Anisotropic three-photon Rabi model with a Kerr term: which of two sectors lies lower

A doublet (σz = ±1, σ₊ = σ₋† = |↑⟩⟨↓|) couples to an untruncated oscillator a. In units of a's quantum,
H = a†a + 0.1σz + 0.2a†²a² + 0.3(a³σ₊ + a†³σ₋) + 0.15(a†³σ₊ + a³σ₋).
E₁ is the lowest energy among the states that H connects to |0,↓⟩ (no quanta), and E₂ the same for |0,↑⟩. Enclose E₂ − E₁.

Bounds are rounded outwards (lower ones down, upper ones up), and pivots are rounded down. Gaps come from the printed numbers.

First sector. a³σ₊ annihilates |0,↓⟩, and a†³σ₊ and a†³σ₋ alternately generate |0,↓⟩, |3,↑⟩, |6,↓⟩, |9,↑⟩, |12,↓⟩, …. In this chain d(n) = ⟨n|H|n⟩ and β(n) = ⟨n−1|H|n⟩², counting sites from 0.
|6j,↓⟩: d(2j) = 6j − 0.1 + 0.2(6j)(6j−1) = 7.2j² + 4.8j − 0.1, β(2j) = 0.09(6j)(6j−1)(6j−2).
|6j+3,↑⟩: d(2j+1) = (6j+3) + 0.1 + 0.2(6j+3)(6j+2) = 7.2j² + 12j + 4.3, β(2j+1) = 0.0225(6j+3)(6j+2)(6j+1).
Thus d = −0.1, 4.3, 11.9, 23.5, 38.3, 57.1, 79.1, 105.1, … and β = 0, 0.135, 10.8, 11.34, 118.8, 61.425, 440.64, 179.55, ….

Second sector. a³σ₋ annihilates |0,↑⟩, and a†³σ₋ and a†³σ₊ alternately generate |0,↑⟩, |3,↓⟩, |6,↑⟩, |9,↓⟩, |12,↑⟩, ….
|6j,↑⟩: d(2j) = 6j + 0.1 + 0.2(6j)(6j−1) = 7.2j² + 4.8j + 0.1, β(2j) = 0.0225(6j)(6j−1)(6j−2).
|6j+3,↓⟩: d(2j+1) = (6j+3) − 0.1 + 0.2(6j+3)(6j+2) = 7.2j² + 12j + 4.1, β(2j+1) = 0.09(6j+3)(6j+2)(6j+1).
Thus d = 0.1, 4.1, 12.1, 23.3, 38.5, 56.9, 79.3, 104.9, … and β = 0, 0.54, 2.7, 45.36, 29.7, 245.7, 110.16, 718.2, ….

In the first sector, ψ = (50, −5, 1) has Σψ² = 2526 and Σdψ² = −250 + 107.5 + 11.9 = −130.6, and the links subtract 2(250√0.135 + 5√10.8) ≥ 216.5, so ⟨H⟩ ≤ (−130.6 − 216.5)/2526 ≤ −0.137. For any weight q > 0, a link can lower the energy by at most qψ(n)² + (β/q)ψ(n−1)², by a completed square. So H ≥ diag R, with R(n) = d(n) − q(n) − β(n+1)/q(n+1) and q(0) = 0. In the second sector, q(2j) = 0.2(6j)(6j−1) and q(2j+1) = 0.2(6j+3)(6j+2) give
R(2j) = 7.2j² + 4.8j + 0.1 − 0.2(6j)(6j−1) − 0.45(6j+1) = 3.3j − 0.35,
R(2j+1) = 7.2j² + 12j + 4.1 − 0.2(6j+3)(6j+2) − 0.1125(6j+4) = 5.325j + 2.45.
Beyond site 3, R(n) ≥ R(4) = 6.25 ≥ x = −0.041, so there the pivots of H − x, eliminated inwards by p(n) = d(n) − x − β(n+1)/p(n+1), are at least q(n). From q(4) = 26.4, rounding down:
p(3): 23.341 − 29.7/26.4 → 22.216
p(2): 12.141 − 45.36/22.216 → 10.099
p(1): 4.141 − 2.7/10.099 → 3.873
p(0): 0.141 − 0.54/3.873 → 0.001
All are positive, so E₂ ≥ −0.041 > −0.137 ≥ E₁.

Conversely, for E₂, ψ = (100, −19, 3, −1) has Σψ² = 10371 and Σdψ² = 1000 + 1480.1 + 108.9 + 23.3 = 2612.3, and the links subtract 2(1900√0.54 + 57√2.7 + 3√45.36) ≥ 3020, so ⟨H⟩ ≤ (2612.3 − 3020)/10371 ≤ −0.039. For E₁, q(2j) = 0.2(6j)(6j−1) and q(2j+1) = 0.2(6j+3)(6j+2) give
R(2j) = 7.2j² + 4.8j − 0.1 − 0.2(6j)(6j−1) − 0.1125(6j+1) = 5.325j − 0.2125,
R(2j+1) = 7.2j² + 12j + 4.3 − 0.2(6j+3)(6j+2) − 0.45(6j+4) = 3.3j + 1.3.
Beyond site 3, R(n) ≥ R(5) = 7.9 ≥ x = −0.14, and from q(4) = 26.4:
p(3): 23.64 − 118.8/26.4 → 19.14
p(2): 12.04 − 11.34/19.14 → 11.447
p(1): 4.44 − 10.8/11.447 → 3.496
p(0): 0.04 − 0.135/3.496 → 0.001
Hence 0.096 ≤ E₂ − E₁ ≤ −0.039 + 0.14 = 0.101.

With more digits, and the two gaps' sum relative to the splitting of about 0.0992:
last site kept | E₁ | E₂ | both gaps/splitting | decided | time
1 | [−0.151, −0.130] | [−0.047, −0.030] | 0.38 | yes | 9 ms
2 | [−0.13881, −0.13812] | [−0.0407, −0.0379] | 0.035 | yes | 9 ms
3 | [−0.13863, −0.13852] | [−0.039461, −0.039370] | 0.0020 | yes | 10 ms
4 | [−0.1385924, −0.1385893] | [−0.039443, −0.039430] | 1.6e-4 | yes | 10 ms
5 | [−0.13859184, −0.13859151] | [−0.03943920, −0.03943889] | 6.5e-6 | yes | 10 ms
So 0.09915231 ≤ E₂ − E₁ ≤ 0.09915295 from the last row, against 0.2 without the coupling. The last row's upper states have ⟨a†a⟩ ≈ 0.0383 and ⟨σz⟩ ≈ −0.978, against ⟨a†a⟩ ≈ 0.110 and ⟨σz⟩ ≈ 0.930 (uncertified).

With the couplings scaled by λ:
λ | E₂ − E₁
0.25 | [0.193, 0.194]
0.5 | [0.174, 0.175]
0.75 | [0.142, 0.143]
1 | [0.0991, 0.0992]
1.25 | [0.0467, 0.0468]
1.5 | [−0.00765, −0.00764]
2 | [0.157, 0.158]
Both levels are continuous in λ, so they cross between λ = 1.25 and 1.5, and again between 1.5 and 2.